N-representability conditions along a potential curve: starting from 5 electrons in 5 orbitals of CoOH⁺

We compare three geometries.
A. CoOH⁺. It lies in the xy plane. Bond lengths in Å: O–H 0.96.
B. CoOH⁺, with its O–H bond stretched from 0.96 to 1.25 Å. It lies in the xy plane.
C. CoOH⁺, with its O–H bond stretched from 0.96 to 1.75 Å. It lies in the xy plane.

We keep 5 electrons in 5 atom-centred combinations of ROHF/def2-SVP orbitals of the quartet, and freeze the other 30. They are 1 = sp(O→H), 2 = s(H), 3 = d(Co), 4 = d′(Co), 5 = dyz(Co). At C, 1 = p(O→H).

H = Σ h_pq E_pq + ½ Σ (pq|rs)(E_pq E_rs − δ_qr E_ps), where E_pq = a_p†a_q + b_p†b_q, and a and b annihilate up and down electrons. Our bounds are for this finite model, defined by these rounded integrals, with h_pq = h_qp, (pq|rs) = (qp|rs) = (rs|pq) and all others zero. Repulsion integrals under 2 were replaced by their mean field. All energies are in millihartree. H leaves out the nuclear repulsion and the frozen electrons' energy, which change with the geometry, so only the gaps can be compared between geometries. Each integral is given at A/B/C.
h11 = −2612/−2349/−2125, h22 = −1762/−1648/−1457, h33 = −3302/−3300/−3297, h44 = −3276/−3264/−3258, h55 = −3275/−3263/−3256, h12 = −480/−253/−96, h13 = 60/60/42, h14 = −17/−24/−18, h23 = 34/26/11, h24 = −30/−33/−26, h34 = −8/−10/−17
(11|11) = 1063/920/777, (11|22) = 556/452/327, (11|33) = 295/302/311, (11|44) = 308/312/319, (11|55) = 304/309/317, (22|22) = 780/747/684, (22|33) = 218/201/177, (22|44) = 223/205/179, (22|55) = 221/204/178, (33|33) = 966/968/964, (33|44) = 897/898/897, (33|55) = 899/899/898, (44|44) = 931/931/934, (44|55) = 882/881/880, (55|55) = 960/958/956
(12|12) = 20/14/8, (13|13) = 0/2/3, (14|14) = 5/4/4, (15|15) = 4/3/2, (34|34) = 26/26/26, (35|35) = 32/32/31, (45|45) = 32/32/32
(11|12) = −4/−23/−30, (11|13) = −6/−15/−14, (11|14) = −3/0/−3, (11|24) = 0/0/−2, (11|34) = −7/−7/−7, (22|12) = 38/17/−7, (22|13) = −3/−8/−7, (22|23) = 12/4/−2, (22|24) = −7/−4/−2, (22|34) = −4/−3/−3, (33|12) = −3/−3/0, (33|13) = 5/13/18, (33|14) = 16/15/15, (33|23) = −9/−5/−2, (33|24) = 11/11/10, (33|34) = 16/17/19, (44|12) = −3/−3/0, (44|13) = 4/11/16, (44|14) = 17/16/17, (44|23) = −8/−4/0, (44|24) = 11/11/11, (44|34) = 16/16/18, (55|12) = −3/−3/0, (55|13) = 4/11/16, (55|14) = 16/15/15, (55|23) = −8/−5/−2, (55|24) = 11/11/10, (55|34) = 5/5/7
(35|45) = 6/6/6

We want one set of conditions that bounds the energy E of the lowest quartet well at all three geometries. Which are needed where? The variational 2-RDM (two-electron reduced density matrix) lower bound, or bootstrap, is a semidefinite program. Its unknowns are the one- and two-body moments (expectation values), and it minimizes ⟨H⟩ under conditions that the true state meets. The moments that it finds, the minimizer, need not be those of any state. They can be taken real, and averaged over spin rotations and the changes of orbitals' signs that leave H unchanged. For an open shell, averaging over rotations makes the program smaller but the bound weaker. We start with the sum rules ⟨N⟩ = 5, ⟨E_pq N⟩ = 5⟨E_pq⟩ and ⟨S²⟩ = 15/4, and with ⟨O†O⟩ ≥ 0 for every O that removes two electrons (the P condition), adds two (Q) or moves one (G). At each step we try further conditions, going on to larger ones, up to a limit, if none gains much. We shortlist them by their results, and from that list keep the cheapest that lowers the largest gap at least two thirds as much as the best.

For orbital 1, say, α1 = a1†a1, β1 = b1†b1, α1′ = 1 − α1, n1 = E11, q1 = n1 − 1, S1 is its spin, and s1 projects on single occupation. Numbers are computed in floating point unless they are called proved. Proved bounds are rounded outwards. Unproved energies and gains can be off by 1 in their last digit, as we round them so that they add up. Working uses the printed numbers, an expectation value given without working uses the unrounded moments, and a 0 may be a small number rounded.

The upper bounds come from trial states. Their main configurations are given as the number of electrons in each orbital, with their weights rounded down.
At A, the lowest quartet eigenvector is at −10378.257, with 11111 50.1%, 20111 42.4%, 02111 6.7%, 10211 0.34%, 01211 0.16%, 10121 0.05%.
At B, the lowest quartet eigenvector is at −9682.696, with 11111 56.1%, 20111 37.1%, 02111 5.1%, 10211 0.89%, 01211 0.49%, 21011 0.04%.
At C, the lowest quartet eigenvector is at −9136.710, with 11111 71.1%, 20111 23.6%, 02111 2.5%, 01211 1.1%, 10211 1.0%, 21011 0.15%.

Step 1. P, Q and G leave gaps of 0.094, 0.339 and 2.024.

We look at B. We show a few of the moments, rounded, in units of 10⁻⁴. We mostly pick ones that differ a lot from the trial state's, or that a test below depends on.
moment | meaning | trial state | minimizer
q1q3 | excess electrons in sp(O→H) times excess electrons in d(Co) | −54 | −69
S1·S3 | spin correlation of sp(O→H) and d(Co) | −69 | −208
S1·S4 | spin correlation of sp(O→H) and d′(Co) | 30 | 87
S1·S5 | spin correlation of sp(O→H) and dyz(Co) | 27 | 72
S2·S5 | spin correlation of s(H) and dyz(Co) | 12 | 33
E31 | an electron from sp(O→H) to d(Co) | −1087 | −1139
E32 | an electron from s(H) to d(Co) | −488 | −495
Against the trial state, the minimizer changes the terms of H that move no electrons by −0.20. Among the others, it saves most on moving an electron from sp(O→H) to d(Co) (−0.79).

To find the numbered tests, we scan thousands of simple inequalities at the minimizer, and pick a few that it breaks, favouring short ones with a large estimated gain. For contrast, we sometimes add one that it meets.

(1) X = α1 + α2 + α3 − 1 takes integer values, so X(X − 1) ≥ 0.
⟨½X(X − 1)⟩ = ⟨1 − α1 − α2 − α3 + α1α2 + α1α3 + α2α3⟩ = 10000 − 6573 − 3352 − 5073 + 5 + 3236 + 1715 = −42, which is impossible. The trial state gives 2.8.

We look at C.
moment | meaning | trial state | minimizer
q1 | excess electrons in p(O→H) | 2000 | 1861
s1 | p(O→H) singly occupied | 7241 | 7333
S1·S3 | spin correlation of p(O→H) and d(Co) | −433 | −1121
S2·S5 | spin correlation of s(H) and dyz(Co) | 191 | 539
E31 | an electron from p(O→H) to d(Co) | −1489 | −1865
Against the trial state, the minimizer changes the terms of H that move no electrons by −0.41. Among the others, it saves most on moving an electron from p(O→H) to d(Co) (−5.43).

(2) X = −q1 − q2, or 2 less the electrons in p(O→H) and s(H), takes integer values, so X² ≥ X.
⟨X⟩ = ⟨−q1 − q2⟩ = −1861 − (−2222) = 361
⟨X²⟩ = ⟨2 − s1 − s2 + 2 q1q2⟩ = 20000 − 7333 − 7298 + 2(−2529) = 311
⟨½X(X − 1)⟩ = ½(311) − ½(361) = −25, which is impossible. The trial state gives 18.9.

(3) W = 8 S1·S2 + 3 S1·S3 vanishes unless p(O→H) has an unpaired electron. If only orbital 2 has one too, W ≥ −6, and if only 3 has, W ≥ −9/4. If both have, W is 11/4 in the quartet and −25/4 or ¾ in the doublets. So W ≥ −(25/4) s1.
⟨(25/4) s1 + 8 S1·S2 + 3 S1·S3⟩ = (25/4)(7333) + 8(−5214) + 3(−1121) ≈ 756, so it holds. The trial state gives 1511.

Erdahl's T2 condition is ⟨O†O + OO†⟩ ≥ 0 for any sum O of products of a creator followed by two annihilators. The three-body terms cancel.
(4) This tests the amplitude for moving an electron from s(H) to d(Co) with the T2 operators u = b3†a1a2, v = b2†a1a2 and w = b1†a2a3, writing (u,v) for ⟨u†v + vu†⟩.
(u,u) = ⟨α1α2β3′ + α1′α2′β3⟩ = ⟨β3 + α1α2 − α1β3 − α2β3⟩ = 5161 + 39 − 3369 − 1828 = 3
(v,v) = ⟨α1α2β2′ + α1′α2′β2⟩ = ⟨β2 + α1α2 − α1β2 − α2β2⟩ = 3889 + 39 − 3515 − 240 = 173
(w,w) = ⟨β1′α2α3 + β1α2′α3′⟩ = ⟨β1 − β1α2 − β1α3 + α2α3⟩ = 5931 − 3515 − 3369 + 2174 = 1221
(u,v) = ⟨b3†b2 − b3†b2α1 − b3†b2α2⟩ = −237 − (−279) − (−95) = 137
(u,w) = ⟨a3†b3†b1a1⟩ = 37
(v,w) = ⟨a3†b2†b1a1⟩ = −343
For O = 5u − 4v − w, (O,O) = 25(3) + 16(173) + 1221 − 40(137) − 10(37) + 8(−343) = −4530, which is impossible. The trial state gives 2206.

T2′ extends T2 by letting each of its two squares add its own single annihilators, on any of the same orbitals, to O. Braces limit O to some orbitals. Three sets in braces give the orbitals for each of O's three factors. Doublet or quartet limits O to that spin. We can ask that a few orbitals have a positive reduced density matrix, with only the electron numbers and spins that the other orbitals can complete. Its higher moments are new unknowns, shared with any other condition on those orbitals.
A condition's cost is its number of Lagrange multipliers: one for an equation or inequality, and r(r + 1)/2 for each spin block with r rows, which makes 1000 for P, Q and G. Its gain is the rise in the bound when we add it and solve again.
To search for good orbitals for a type of condition, we estimate the gains of many choices at one geometry, solve with up to three of the most promising, and list the best at that geometry. Other candidates may just take the orbitals of a numbered test. In all we solve with 15 conditions, and list 9.
condition | cost | gain at A | gain at B | gain at C | largest gap
(1) alone | 1 | 0.034 | 0.108 | 0.237 | 1.787
(4) with any coefficients | 6 | 0.000 | 0.024 | 0.316 | 1.708
(2) for every choice of orbitals | 10 | 0.000 | 0.000 | 0.079 | 1.945
density matrix of {1,2} | 13 | 0.016 | 0.112 | 0.552 | 1.472
T2 on {1,5} | 39 | 0.001 | 0.003 | 0.008 | 2.016
quartet T2 on {1,3,4}†{1,3}{2,3} | 45 | 0.039 | 0.158 | 0.600 | 1.424
T2 on {1,2,3}†{2}{1,3} | 99 | 0.009 | 0.121 | 0.489 | 1.535
T2 on {1,2,3,4}†{2}{1,3} | 172 | 0.011 | 0.160 | 0.909 | 1.115
T2′ on {1,2,3}†{1,2}{1,2} | 177 | 0.000 | 0.005 | 0.433 | 1.591
We keep T2 on {1,2,3,4}†{2}{1,3}, and the gaps become 0.083, 0.179 and 1.115.

Step 2. The largest gap is at C.
moment | meaning | trial state | minimizer
q1q5 | excess electrons in p(O→H) times excess electrons in dyz(Co) | 0 | 21
S1·S3 | spin correlation of p(O→H) and d(Co) | −433 | −854
S2·S3 | spin correlation of s(H) and d(Co) | 406 | 744
E31 | an electron from p(O→H) to d(Co) | −1489 | −1707
E21q4 | an electron from p(O→H) to s(H), times excess electrons in d′(Co) | 9 | 123

(5) An orbital that is empty or doubly occupied acts as a spin ½ (Anderson's pseudospin), which adding a pair flips. W = ¼[(n1 − 1)(n5 − 1) + (E15² + E51²)] is a product of the pseudospins of p(O→H) and dyz(Co). It is ¼ or −¾ if neither is singly occupied, and otherwise 0. So W ≤ ¼(1 − s5).
⟨¼(1 − s5) − W⟩ = ⟨¼ − ¼ s5 − ¼ q1q5 − ½ E51²⟩ = 2500 − ¼(9998) − ¼(21) − ½(0) = −4.75, which is impossible. The trial state gives 0.

(6) This tests the amplitude for moving an electron from p(O→H) to s(H) with the T2′ operators u = b1†a4b4, v = b2†a4b4 and w = β4′a4.
(u,u) = ⟨β1′α4β4 + β1α4′β4′⟩ = ⟨β1 − β1α4 − β1β4 + α4β4⟩ = 5959 − 2974 − 3010 + 38 = 13
(v,v) = ⟨β2′α4β4 + β2α4′β4′⟩ = ⟨β2 − β2α4 − β2β4 + α4β4⟩ = 3896 − 1917 − 1969 + 38 = 48
(w,w) = ⟨α4β4′ + α4′β4′⟩ = ⟨1 − β4⟩ = 10000 − 5015 = 4985
(u,v) = ⟨b2†b1 − b2†b1α4 − b2†b1β4⟩ = 3852 − 1995 − 1918 = −61
(u,w) = ⟨−b4†b1α4⟩ = 200
(v,w) = ⟨−b4†b2α4⟩ = 142
For O = 15u + 11v − w, (O,O) = 225(13) + 121(48) + 4985 + 330(−61) − 30(200) − 22(142) = −15536, which is impossible. The trial state gives 2410.

T1 is like T2, but for products of three annihilators.
We solve with 14 conditions, and list 8.
condition | cost | gain at A | gain at B | gain at C | largest gap
(6) with any coefficients | 6 | 0.000 | 0.000 | 0.009 | 1.106
(5) for every choice of orbitals | 20 | 0.001 | 0.001 | 0.006 | 1.109
T2′ on {1,2,4}†{4}{4} | 45 | 0.000 | 0.000 | 0.009 | 1.106
T2′ on {4}†{1}{1,3} | 46 | 0.000 | 0.000 | 0.049 | 1.066
T2 on {1,3}†{4}{1,2,3,4} | 126 | 0.001 | 0.003 | 0.190 | 0.925
density matrices of {1,2,3}, {1,3,4} and {1,3,5} | 147 | 0.071 | 0.151 | 0.952 | 0.163
quartet T2 on {2,3,4}†{1,3,4}{2,3,4} | 171 | 0.050 | 0.049 | 0.131 | 0.984
T1 on {1,2,3,4} | 220 | 0.075 | 0.161 | 0.920 | 0.195
We keep the density matrices of {1,2,3}, {1,3,4} and {1,3,5}, and the gaps become 0.012, 0.028 and 0.163.

The non-parallelity error, the largest gap less the smallest, has gone from 1.930 to 0.151. For comparison, P, Q and G would leave 0.003, 0.007 and 0.042 with all of T1 at a cost of 875, or 0.000, 0.000 and 0.000 with all of T2′ at a cost of 10455.

For the member of the multiplet with Sz = S, which S₊ annihilates, instead of the average over rotations, P, Q and G alone would cost 2795 and leave an energy gap of 0.000 at A, 0.000 at B and 0.000 at C.

For the conditions that we kept, the Lagrange multipliers write H as a constant plus terms with nonnegative expectation values (a sum-of-squares certificate, too long to print). Rounding them and the trial states, checking in exact arithmetic and rounding the result outwards proves −10378.270 ≤ E(A) ≤ −10378.257, −9682.725 ≤ E(B) ≤ −9682.696 and −9136.874 ≤ E(C) ≤ −9136.710.
Evaluating the certificate in the trial state shows where the remaining gap at C is, rounded so as to add up: 0.034 in P, 0.016 in Q, 0.074 in G, 0.022 in T2 on {1,2,3,4}†{2}{1,3} and 0.017 in the density matrices of {1,2,3}, {1,3,4} and {1,3,5}.